Certified bond orders and spin densities of a seven-site cluster with nine bonds in the extended Hubbard model

The seven sites have one orbital each, and the nine bonds are 1–2–3–4, 1–3, 1–6, 1–7, 2–4, 2–5 and 3–5. The Hamiltonian is H = −t Σ hᵢⱼ + U Σ nᵢ↑nᵢ↓ + V Σ (nᵢ − 1)(nⱼ − 1), where hᵢⱼ = Σσ (c†ᵢσ cⱼσ + h.c.) hops along a bond. Here t = 1, U = 6 and V = 3 on the bonds, so energies are in units of t.

Consider the lowest state of this finite lattice model with five electrons and total spin S = Sᶻ = 1/2, or the equal mixture if there are several. We bound its expectation values of 12 local operators X, such as h₂₃, Sᶻ₄, n₆↑n₆↓ and S₂·S₄. A bond's order is ⟨hᵢⱼ⟩/2.

Bounds are rounded outwards (lower ones down, upper ones up, after a tiny safety margin that can shift even round values). Ratios and percentages come from the printed numbers.

The one-electron levels are −3.103, −1.146, 0 (twice), 1 (twice) and 2.249, so five free electrons leave an open shell, with one in the two orbitals at 0. A Lanczos vector of spin 1/2 over 735 determinants shows that the lowest doublet has ⟨H⟩ ≤ −8.2676, against −7.9113 for the best determinant found, a correlation energy of 0.3563. So that doublet's ⟨X⟩ lies between the least and greatest values over all moments that obey its ceiling on ⟨H⟩, make ⟨A†B⟩ a positive semidefinite matrix, and have ⟨A†Z⟩ = 0 for Z = Σnᵢ − 5 and the total Sᶻ − 1/2 and S⁺. They are also invariant under the eight permutations of the sites that preserve H. A and B run over 1, cᵢσ, nᵢ, nᵢ↑nᵢ↓, cᵢ↑cᵢ↓ and the spins Sᵢ and the families below, together with adjoints, spin-rotated images and i ↔ j.

level | added | moments | ⟨H⟩ ≥ | room under the ceiling | room/correlation energy | seconds for all X
1 | nᵢ↓cᵢ↑ on the 7 sites | 168 | −11.9109 | 3.6433 | 1023% | 2.0
2 | c†c and cc on all 21 pairs (the D, Q and G conditions); Sᶻᵢcⱼ↑ + S⁻ᵢcⱼ↓ on the 9 bonds | 664 | −8.4157 | 0.1481 | 42% | 26
3 | nᵢcⱼ↑ on the 9 bonds; c†ⱼ↓cᵢ↑cᵢ↓ on the 9 bonds; Sᶻᵢcₖ↑ + S⁻ᵢcₖ↓ on the 8 pairs i, k two bonds apart | 1299 | −8.3389 | 0.0713 | 20% | 82
4 | stationarity conditions, ⟨[H, A†B]⟩ = 0, true of any eigenstate, for A and B of the form cᵢ↑ or nᵢ↓cᵢ↑ | 1315 | −8.3294 | 0.0618 | 17% | 82

Each end of each interval on ⟨X⟩ has its own verified certificate.

X | level 1 | level 2 | level 3 | level 4 | symmetry-averaged trial state
h₁₂ | [−0.83, 1.38] | [0.13, 0.58] | [0.202, 0.507] | [0.305, 0.400] | 0.348
h₁₆ | [−0.87, 1.42] | [0.61, 1.14] | [0.714, 1.071] | [0.839, 0.943] | 0.900
h₂₃ | [−1.24, 2.00] | [0.64, 1.15] | [0.754, 1.083] | [0.845, 0.972] | 0.936
h₂₄ | [−0.19, 1.01] | [0.71, 0.94] | [0.776, 0.923] | [0.811, 0.884] | 0.874
h₂₃ − h₁₂ | [−2.02, 2.34] | [0.21, 0.89] | [0.337, 0.791] | [0.473, 0.640] | 0.588
Sᶻ₁ | [−0.24, 0.44] | [−0.064, 0.076] | [−0.040, 0.051] | [−0.022, 0.024] | −0.002
Sᶻ₂ | [−0.24, 0.35] | [−0.068, 0.022] | [−0.053, 0.002] | [−0.047, −0.004] | −0.040
Sᶻ₄ | [−0.23, 0.35] | [0.219, 0.308] | [0.243, 0.303] | [0.250, 0.297] | 0.294
n₁↑n₁↓ | [−0.01, 1.00] | [0.48, 0.83] | [0.550, 0.797] | [0.623, 0.735] | 0.716
n₆↑n₆↓ | [−0.01, 0.26] | [−0.001, 0.017] | [−0.0001, 0.0105] | [0.0009, 0.0079] | 0.0015
S₁·S₂ | [−0.65, 0.58] | [−0.066, 0.027] | [−0.042, 0.010] | [−0.036, 0.006] | −0.011
S₂·S₄ | [−0.62, 0.33] | [−0.168, −0.086] | [−0.158, −0.100] | [−0.147, −0.115] | −0.136

Level 2 proves that ⟨h₂₃⟩ > ⟨h₁₂⟩. Level 4 proves that the spin density on site 2 is negative. Subtracting level 4's intervals of h₂₃ and h₁₂ would give [0.445, 0.667], 1.33 times as wide as bounding the difference itself. Stationarity narrows the intervals by 19% for S₁·S₂ up to 71% for h₁₆.

A worse trial state raises the ceiling. At level 3 the interval for h₁₂ then grows like this:

ceiling raised by | room | interval | width/√room
0 | 0.0713 | [0.202, 0.507] | 1.1
0.07 | 0.1413 | [0.138, 0.567] | 1.1
0.2 | 0.2713 | [0.052, 0.646] | 1.1
1 | 1.0713 | [−0.261, 0.911] | 1.1

From the first row to the third, the width goes as the room to the power 0.50, near the ½ expected if the least energy at fixed ⟨X⟩ is quadratic in ⟨X⟩.